Critical couplings of the well (1 + r)e^(−r), from Birman–Schwinger traces

In the continuum in three dimensions, H = −∇² − g v(r) (ħ = 1, mass ½), with v(r) = (1 + r)e^(−r). Bound states with ℓ = 1 appear at couplings g₁ < g₂ < …. Bound the first two from the sums Tₙ = Σⱼ gⱼ⁻ⁿ, then repeat for ℓ = 2 and for ℓ = 3.

Bounds are rounded outwards (lower ones down, upper ones up). Percentages come from the printed numbers.

At zero energy the radial function is r f, with f″ + 4f′/r = −g v f and f(0) = 1. It decays when the Jost function D(g) = f(∞) vanishes. Expanding f = Σ(−g)ⁿfₙ gives f₀ = 1 and fₙ₊₁(r) = ∫₀^r s v(s) [1 − (s/r)³] fₙ(s) ds/3, and these nested integrals were enclosed with piecewise Taylor polynomials in 0.3 s. With D = Σ(−g)ⁿdₙ:

d₁ = ∫ r v dr/3 = 1
d₂ ≈ 0.3750000, d₃ ≈ 0.07458848, d₄ ≈ 0.009213043, d₅ ≈ 0.0007755783, d₆ ≈ 0.00004734707

Decimals are shown rounded, and later steps use unrounded values. D is the determinant Π(1 − g/gⱼ) of a positive kernel, so T₁ = d₁, T₂ = d₁T₁ − 2d₂, and so on by Newton's identities:

T₂ ≈ 1.000000 − 0.7500000 ≈ 0.2500000
T₃ ≈ 0.25000000 − 0.37500000 + 0.22376543 ≈ 0.09876543
T₄ ≈ 0.09876543 − 0.09375000 + 0.07458848 − 0.03685217 ≈ 0.04275174
T₅ ≈ 0.01902667, T₆ ≈ 0.008549764

Positivity means Tₙ^(−1/n) < g₁ < Tₙ₋₁/Tₙ. By Bonferroni's inequalities, the first zero of D cut off at order n is a lower bound for odd n and an upper one for even n. A validated node count gives 2.21273 < g₁ < 2.21274, and brackets give each printed bound's relative error, from the middle of that interval.

n | Tₙ^(−1/n) | Tₙ₋₁/Tₙ | zero at order n
1 | 1.00 (55%) | none | 1.00 (55%)
2 | 1.99 (10%) | 4.01 (81%) | none
3 | 2.163 (2.2%) | 2.54 (15%) | 1.74 (21%)
4 | 2.199 (0.62%) | 2.311 (4.4%) | none
5 | 2.2086 (0.19%) | 2.247 (1.5%) | 2.174 (1.8%)
6 | 2.2114 (0.060%) | 2.226 (0.60%) | 2.2174 (0.21%)

Four traces also define a 2×2 Ritz problem, (T₁ − gT₂)(T₃ − gT₄) = (T₂ − gT₃)², or g² − 19.35061g + 38.85623 = 0. Its roots G₁ ≈ 2.2756 and G₂ ≈ 17.075 give g₁ ≤ 2.276, 1.6 times closer than T₃/T₄, and g₂ ≤ 17.1. Taking G₂⁻⁴ ≈ 0.0000118 out of T₄ raises that trace's bound from 2.19918 to g₁ ≥ 2.19933, which removes 1.1% of its error. Taking G₁⁻² ≈ 0.19311 out of T₂ gives g₂ ≥ 4.19, which is 26% below the node count's g₂ ≈ 5.6885.

For ℓ = 2, the kernel is [1 − (s/r)⁵]/5:
d₁ = ∫ r v dr/5 = 3/5 = 0.6
d₂ ≈ 0.1512965, d₃ ≈ 0.02183929, d₄ ≈ 0.002065817
T₂ ≈ 0.36000000 − 0.30259307 ≈ 0.05740693
T₃ ≈ 0.034444160 − 0.090777920 + 0.065517862 ≈ 0.009184102
T₄ ≈ 0.0055104615 − 0.0086854701 + 0.0131035724 − 0.0082632692 ≈ 0.001665295
Then g² − 41.94431g + 196.8504 = 0, so 4.950 ≤ g₁ ≤ 5.39 and, from T₃, 7.11 ≤ g₂ ≤ 36.6.

For ℓ = 3, the kernel is [1 − (s/r)⁷]/7:
d₁ = ∫ r v dr/7 = 3/7 ≈ 0.4285714
d₂ ≈ 0.08116109, d₃ ≈ 0.009150591, d₄ ≈ 0.0006974397
T₂ ≈ 0.1836734694 − 0.1623221745 ≈ 0.02135129
T₃ ≈ 0.009150555 − 0.034783323 + 0.027451772 ≈ 0.001819004
T₄ ≈ 0.0007795730 − 0.0017328943 + 0.0039216817 − 0.0027897588 ≈ 0.0001786016
Then g² − 74.72338g + 641.4882 = 0, so 8.65 ≤ g₁ ≤ 9.90 and, from T₃, 10.8 ≤ g₂ ≤ 64.9.

In these two cases node counts give g₁ ≈ 5.0503 and 8.9863, and g₂ ≈ 9.7709 and 14.950, so g₂/g₁ goes from 2.57 to 1.93 and 1.66. Bargmann's 1/T₁ now falls short of g₁ by 67% and 74%, and T₂^(−1/2) by 17% and 24%. These intervals don't order the second ℓ = 1 level and the first ℓ = 3 level, which the node count puts at g ≈ 5.6885 and 8.9863.

Where the rounded working above lands on a short decimal, the bound is taken one unit further out, to allow for the digits not shown.